A sum of squares for a Heisenberg magnet on a graph of eight sites and nine bonds

Site i has spin sᵢ and spin vector Sᵢ (ħ = 1). Enclose the lowest eigenvalue E₀ of
  (a) H = 2S₁·S₂ + S₂·S₃ + S₂·S₄ + S₂·S₅ + 2S₃·S₄ + S₅·S₆ + S₅·S₇ + S₅·S₈ + S₇·S₈, with all spins 1/2
  (b) H = −S₁·S₂ + S₂·S₃ + S₂·S₄ + S₂·S₅ + S₃·S₄ − S₅·S₆ + S₅·S₇ + S₅·S₈ + S₇·S₈, with all spins 1/2
  (c) H = S₁·S₂ + S₂·S₃ + S₂·S₄ + S₂·S₅ + S₃·S₄ + S₅·S₆ + S₅·S₇ + S₅·S₈ + S₇·S₈, with all spins 1/2

Bounds are rounded outwards (lower ones down, upper ones up). Percentages come from the rounded numbers as printed.

(a) The aim is to write the energy as a constant plus squares A†A, whose means cannot be negative. Write [i j] for 4Sᵢ·Sⱼ. For spins ½, [i j]² = 3 − 2[i j] and [i j][j k] + [j k][i j] = 2[i k]. H is unchanged by the site permutations (3 4) and (7 8). Average the ground state over the group that these generate, and write ≃ between operators that then have equal means. Let K = 4H ≃ 2[1 2] + 2[2 3] + [2 5] + 2[3 4] + [5 6] + 2[5 7] + [7 8], and take
  A₁ = 3 + [5 7] + [5 8] + [7 8]
    A₁² = 18 + 6[5 7] + 6[5 8] + 6[7 8] ≃ 18 + 12[5 7] + 6[7 8]
  A₂ = 2[1 5] + [2 5]
    A₂² = 15 − 8[1 5] + 4[1 2] − 2[2 5]
  A₃ = 6 + 2[1 2] + [2 5]
    A₃² = 51 + 16[1 2] + 10[2 5] + 4[1 5]
  A₄ = 3 + [2 3] + [2 4] + [3 4]
    A₄² = 18 + 6[2 3] + 6[2 4] + 6[3 4] ≃ 18 + 12[2 3] + 6[3 4]
Let W = 3A₁² + A₂² + 2A₃² + 3A₄², and compare it with the energy term by term:
operator | coefficient in W | in 18K
[1 2] | 4 + 2·16 = 36 | 36
[2 3] | 3·12 = 36 | 36
[2 5] | −2 + 2·10 = 18 | 18
[3 4] | 3·6 = 18 | 36
[5 6] | 0 | 18
[5 7] | 3·12 = 36 | 36
[7 8] | 3·6 = 18 | 18
[1 5] | −8 + 2·4 = 0 | 0
1 | 3·18 + 15 + 2·51 + 3·18 = 225 | 0
So 18K ≃ W − 225 + 18[3 4] + 18[5 6]. As ⟨W⟩ ≥ 0 and each bracket is −3 or 1, 4E₀ ≥ (−225 − 54 − 54)/18 = −37/2 = −18.5.

For an upper bound, take 4a − b, where a = (1,2)(3,4)(5,6)(7,8), b = (1,6)(2,5)(3,4)(7,8) are products of singlets (↑↓ − ↓↑)/√2. Between two of them, Sᵢ·Sⱼ is −3/4 or 3/4 times the overlap if their bonds link i to j in an odd or even number of steps, and otherwise 0. So
  ⟨a|H|a⟩ = (3/4)(−2 − 2 − 1 − 1) = −9/2
  ⟨a|b⟩ = −1/2, ⟨a|H|b⟩ = (−3/8)(−2 − 1 − 2 − 1 − 1) = 21/8
  ⟨b|H|b⟩ = (3/4)(−1 − 2 − 1) = −3
and ⟨H⟩ = [16·(−9/2) − 8·(21/8) − 3]/[16 − 8·(−1/2) + 1] = −32/7 ≤ −4.5714.

Hence −4.625 ≤ E₀ ≤ −4.5714, a gap of 1.2% of the trial energy's depth below the spectrum's mean (at 0). Numerically (uncertified) E₀ ≈ −4.5729, so the lower bound has 97% of the slack.

(b) H is unchanged by the site permutations (1 6)(2 5)(3 7 4 8) and (3 4). Average the ground state over the group that these generate, and write ≃ between operators that then have equal means. Let K = 4H ≃ −2[1 2] + 4[2 3] + [2 5] + 2[3 4], and take
  A₁ = 4 + [1 5] + [2 5]
    A₁² = 22 + 6[1 5] + 6[2 5] + 2[1 2]
  A₂ = 3 + [5 7] + [5 8] + [7 8]
    A₂² = 18 + 6[5 7] + 6[5 8] + 6[7 8] ≃ 18 + 12[2 3] + 6[3 4]
  A₃ = 3[2 6] + 7[5 6]
    A₃² = 174 − 18[2 6] + 42[2 5] − 98[5 6] ≃ 174 − 18[1 5] + 42[2 5] − 98[1 2]
Let W = 3A₁² + 20A₂² + A₃²:
operator | in W | in 60K
[1 2] | 3·2 − 98 = −92 | −120
[2 3] | 20·12 = 240 | 240
[2 5] | 3·6 + 42 = 60 | 60
[3 4] | 20·6 = 120 | 120
[1 5] | 3·6 − 18 = 0 | 0
1 | 3·22 + 20·18 + 174 = 600 | 0
So 60K ≃ W − 600 − 28[1 2]. Thus 4E₀ ≥ (−600 − 28)/60 = −157/15 ≥ −10.4667.

For an upper bound, take 2a + b, where a = (1,6)(2,5)(3,4)(7,8), b = (1,5)(2,6)(3,4)(7,8). So
  ⟨a|H|a⟩ = (3/4)(−1 − 1 − 1) = −9/4
  ⟨a|b⟩ = 1/2, ⟨a|H|b⟩ = (3/8)(−1 − 1 − 1 − 1 − 1) = −15/8
  ⟨b|H|b⟩ = (3/4)(−1 − 1) = −3/2
and ⟨H⟩ = [4·(−9/4) + 4·(−15/8) − 3/2]/[4 + 4·(1/2) + 1] = −18/7 ≤ −2.5714.

Hence −2.6167 ≤ E₀ ≤ −2.5714, a gap of 1.8% of the trial energy's depth below the spectrum's mean (at 0). Numerically E₀ ≈ −2.5729, so the lower bound has 97% of the slack.

(c) Average as before. Let K = 4H ≃ 2[1 2] + 4[2 3] + [2 5] + 2[3 4], and take
  A₁ = 3 + [5 7] + [5 8] + [7 8]
    A₁² = 18 + 6[5 7] + 6[5 8] + 6[7 8] ≃ 18 + 12[2 3] + 6[3 4]
  A₂ = 7 + 2[1 2] + [2 5]
    A₂² = 64 + 20[1 2] + 12[2 5] + 4[1 5]
Let W = 4A₁² + A₂²:
operator | in W | in 12K
[1 2] | 20 | 24
[2 3] | 4·12 = 48 | 48
[2 5] | 12 | 12
[3 4] | 4·6 = 24 | 24
[1 5] | 4 | 0
1 | 4·18 + 64 = 136 | 0
So 12K ≃ W − 136 + 4[1 2] − 4[1 5]. Thus 4E₀ ≥ (−136 − 12 − 4)/12 = −38/3 ≥ −12.6667.

For an upper bound, take 3a − b, where a = (1,2)(3,4)(5,6)(7,8), b = (1,6)(2,5)(3,4)(7,8). So
  ⟨a|H|a⟩ = (3/4)(−1 − 1 − 1 − 1) = −3
  ⟨a|b⟩ = −1/2, ⟨a|H|b⟩ = (−3/8)(−1 − 1 − 1 − 1 − 1) = 15/8
  ⟨b|H|b⟩ = (3/4)(−1 − 1 − 1) = −9/4
and ⟨H⟩ = [9·(−3) − 6·(15/8) − 9/4]/[9 − 6·(−1/2) + 1] = −81/26 ≤ −3.1153.

Hence −3.1667 ≤ E₀ ≤ −3.1153, a gap of 1.6% of the trial energy's depth below the spectrum's mean (at 0). Numerically E₀ ≈ −3.1160, so the lower bound has 99% of the slack.